Four-photon Rabi model with a Kerr term: fourth level of a sector

A doublet (σz = ±1, σ₊ = σ₋† = |↑⟩⟨↓|) couples to an untruncated oscillator a. In units of a's quantum,
H = a†a + 0.5σz + 0.1a†²a² + 0.02(a⁴ + a†⁴)(σ₊ + σ₋).
Enclose the fourth-lowest eigenvalue E among the states that H connects to |0,↓⟩ (no quanta).

Bounds are rounded outwards (lower ones down, upper ones up). Gaps and percentage errors come from the printed numbers.

a⁴σ₊ annihilates |0,↓⟩, and a†⁴σ₊ and a†⁴σ₋ alternately generate |0,↓⟩, |4,↑⟩, |8,↓⟩, |12,↑⟩, |16,↓⟩, …. In this chain d(n) = ⟨n|H|n⟩ and β(n) = ⟨n−1|H|n⟩², counting sites from 0.
|8j,↓⟩: d(2j) = 8j − 0.5 + 0.1(8j)(8j−1) = 6.4j² + 7.2j − 0.5, β(2j) = 0.0004(8j)(8j−1)(8j−2)(8j−3).
|8j+4,↑⟩: d(2j+1) = (8j+4) + 0.5 + 0.1(8j+4)(8j+3) = 6.4j² + 13.6j + 5.7, β(2j+1) = 0.0004(8j+4)(8j+3)(8j+2)(8j+1).
Thus d = −0.5, 5.7, 13.1, 25.7, 39.5, 58.5, 78.7, 104.1, … and β = 0, 0.0096, 0.672, 4.752, 17.472, 46.512, 102.0096, 196.56, ….

For any weight q > 0, a link can lower the energy by at most qψ(n)² + (β/q)ψ(n−1)², by a completed square. So H ≥ diag R, with R(n) = d(n) − q(n) − β(n+1)/q(n+1) and q(0) = 0. For the tail, q(2j) = 0.05(8j)(8j−1) and q(2j+1) = 0.05(8j+4)(8j+3) give
R(2j) = 6.4j² + 7.2j − 0.5 − 0.05(8j)(8j−1) − 0.008(8j+2)(8j+1) = 2.688j² + 7.408j − 0.516,
R(2j+1) = 6.4j² + 13.6j + 5.7 − 0.05(8j+4)(8j+3) − 0.008(8j+6)(8j+5) = 2.688j² + 10.096j + 4.86.
Beyond site 7, R(n) ≥ R(8) = 72.124 ≥ x = 24.787, so there the pivots of H − x, eliminated inwards by p(n) = d(n) − x − β(n+1)/p(n+1), are at least q(n). From q(8) = 49.6, rounding down:
p(7): 79.313 − 345.216/49.6 → 72.353
p(6): 53.913 − 196.56/72.353 → 51.196
p(5): 33.713 − 102.0096/51.196 → 31.72
p(4): 14.713 − 46.512/31.72 → 13.246
p(3): 0.913 − 17.472/13.246 → −0.407
p(2): −11.687 + 4.752/0.407 → −0.012
p(1): −19.087 + 0.672/0.012 → 36.913
p(0): −25.287 − 0.0096/36.913 → −25.288
With three negative pivots, Sylvester's law of inertia allows at most three levels below x, so E ≥ 24.787.

Cutting the chain after site 7 can only raise each level (Ritz). At x = 24.789, rounding up:
p(7): 79.311 → 79.311
p(6): 53.911 − 196.56/79.311 → 51.433
p(5): 33.711 − 102.0096/51.433 → 31.728
p(4): 14.711 − 46.512/31.728 → 13.246
p(3): 0.911 − 17.472/13.246 → −0.408
p(2): −11.689 + 4.752/0.408 → −0.041
p(1): −19.089 + 0.672/0.041 → −2.698
p(0): −25.289 + 0.0096/2.698 → −25.285
Four are negative, so E < 24.789.

Likewise, with more digits and enough sites to converge, for levels 1 to 5:
level | uncoupled | lower | upper
1 | −0.5 | −0.5016 | −0.5015
2 | 5.7 | 5.6088 | 5.6089
3 | 13.1 | 12.8054 | 12.8055
4 | 25.7 | 24.7886 | 24.7887
5 | 39.5 | 38.2560 | 38.2561
Levels 1 and 2 stay at least 6.11 apart.

Levels 3 to 5 have the mean spacing D ≈ 12.7. Each row is a separate certificate, whose pivots keep more digits than the worked ones.
last site kept | lower (pivots) | upper (chain cut there) | gap/D | time
3 | 24.65 | 26.07 | 0.11 | 5 ms
4 | 24.69 | 24.91 | 0.017 | 5 ms
5 | 24.781 | 24.797 | 0.0013 | 6 ms
6 | 24.78822 | 24.78904 | 6.5e-5 | 5 ms
8 | 24.7886545 | 24.7886562 | 1.3e-7 | 7 ms
9 | 24.788655380 | 24.788655446 | 5.2e-9 | 6 ms

The uncertified eigenvector's largest weights are 87.8% on |12,↑⟩, 8.7% on |16,↓⟩ and 3.1% on |8,↓⟩, with ⟨a†a⟩ ≈ 12.3 and ⟨σz⟩ ≈ 0.763. Second-order perturbation theory about site 3 gives 25.7 + 4.752/12.6 − 17.472/13.8 ≈ 24.811, which is too high by 0.18% of D.